Deep tunnelling of CD₃ in trifluoro(methyl)silane

The CD₃ group of trifluoro(methyl)silane (SMILES C[Si](F)(F)F) turns about its C–Si bond. In cm⁻¹, on 2π-periodic functions,

H = −2.76 d²/dφ² + V, V = 418(1 − cos 3φ)/2.

V was fitted to MP2/def2-TZVP energies along a relaxed scan, and F = 2.76 comes from the reduced moment of inertia; the rounded numbers define H.

The ground state, of energy E₀, has period 2π/3. The lowest level whose state gains a phase exp(2πi/3) over that angle lies higher by δ. Bound δ without subtracting two energies. All claims are about this model, not about experiment.

Bounds on E₀, δ and the integrals M and R are rounded outwards (lower ones down, upper ones up), but the tabulated q± and ψ± to the nearest. Ratios, percentages and bounds on δ come from the printed numbers.

Put θ = 3φ, let ψ be the ground state, and write M = ∫ψ² dθ and R = ∫ψ⁻² dθ over one period. Write the other state as fψ, with f(θ + 2π) = exp(2πi/3)f(θ). Then δ = min 24.84∫ψ²|f′|²/∫ψ²|f|². Over any period f changes by √3|f|, so by Cauchy–Schwarz 3|f|² ≤ R∫ψ²|f′|², and δ ≥ 74.52/(MR). Since it is one cosine, V rises all the way from θ = 0 to π, and ψ falls. Now try f = 1 + (exp(2πi/3) − 1)t, with t(θ) = R⁻¹∫₀^θ ψ⁻². It has |f|² = 1 − 3t(1 − t), and ψ²t ≤ θ/R up to π, so ∫ψ²|f|² ≥ M − 3π²/R and δ ≤ 74.52/(MR − 3π²).

A rough E₀ is enough. With c = cos θ, exp(1.92c) has local energy 117.4298 − 161.3072c + 91.57018c² ≥ 46.3, which is Barta's lower bound. The state cos^8(θ/2) has ⟨c⟩ = 8/9 and energy 24.84·8²/60 + 418/18 ≈ 26.50 + 23.22. So 46.3 ≤ E₀ ≤ 49.8.

Start at the barrier top with ψ = 1, ψ′ = 0, and follow ψ″ = qψ, q = (V − E₀)/24.84, into the well. By Sturm's comparison a larger q makes ψ larger. On 6 steps of 30°, use q₊ = (max V − 46.3)/24.84 or q₋ = (min V − 49.8)/24.84, with values of ψ± at each step's end:

θ | V | q₋ | q₊ | ψ₋ | ψ₊
180° to 150° | 418.0 to 390.0 | 13.70 | 14.96 | 3.54 | 3.86
150° to 120° | 390.0 to 313.5 | 10.62 | 13.84 | 20.4 | 27.1
120° to 90° | 313.5 to 209.0 | 6.409 | 10.76 | 87.0 | 161
90° to 60° | 209.0 to 104.5 | 2.202 | 6.550 | 244 | 696
60° to 30° | 104.5 to 28.0 | −0.8776 | 2.343 | 420 | 1980
30° to 0° | 28.0 to 0.0 | −2.005 | −0.7367 | held | 3490

The first entries are cosh(3.701π/6) and cosh(3.868π/6). ψ₋ is held constant from the step on which it would turn down, since the true ψ keeps rising. Integrating exactly, M ≤ 2∫ψ₊² ≤ 1.04×10⁷ and R ≤ 2∫ψ₋⁻² ≤ 0.542, which already proves δ ≥ 1.32×10⁻⁵ cm⁻¹. The table refines the steps, and its starred rows use 49.343 ≤ E₀ ≤ 49.344, from 11 plane waves and a Schur complement.

steps | M | R | δ | upper/lower | time
6 | [338000, 1.04×10⁷] | [0.517, 0.542] | [1.32×10⁻⁵, 0.000427] | 32 | 1 ms
20 | [1220000, 3730000] | [0.5184, 0.5245] | [3.80×10⁻⁵, 0.000118] | 3.1 | 2 ms
100 | [1820000, 2560000] | [0.5192, 0.5224] | [5.57×10⁻⁵, 7.89×10⁻⁵] | 1.42 | 8 ms
500 | [1960000, 2370000] | [0.5194, 0.5222] | [6.02×10⁻⁵, 7.33×10⁻⁵] | 1.22 | 30 ms
2500 | [1990000, 2340000] | [0.5195, 0.5221] | [6.09×10⁻⁵, 7.21×10⁻⁵] | 1.18 | 200 ms
2500* | [2038000, 2055000] | [0.521712, 0.521738] | [6.950×10⁻⁵, 7.009×10⁻⁵] | 1.0085 | 200 ms
20000* | [2045100, 2047300] | [0.5217231, 0.5217271] | [6.9766×10⁻⁵, 6.9845×10⁻⁵] | 1.0011 | 1.4 s

At 2500 steps the rough E₀ accounts for 95% of ln(upper/lower). In the end E₀ is known to 0.001 cm⁻¹ and δ to 7.9×10⁻⁸, or 0.11% of itself; subtraction would need both levels to 10 digits (uncertified, it gives 6.9805×10⁻⁵). Half a tunnelling period of the CD₃ group in trifluoro(methyl)silane is about 2.4×10⁻⁷ s. Mathieu's deep-well formula 149.04·√(2/π)·s^(3/4)·exp(−4√s), with s = 418/24.84 ≈ 16.8277, gives 7.39×10⁻⁵, or 1.06 times the lower bound.

Gaps and ratios use the printed bounds unless stated. Intermediate decimals and uncertified values are each rounded from full precision. The final bounds are the row with 20000 steps, and the worked staircase is the first row.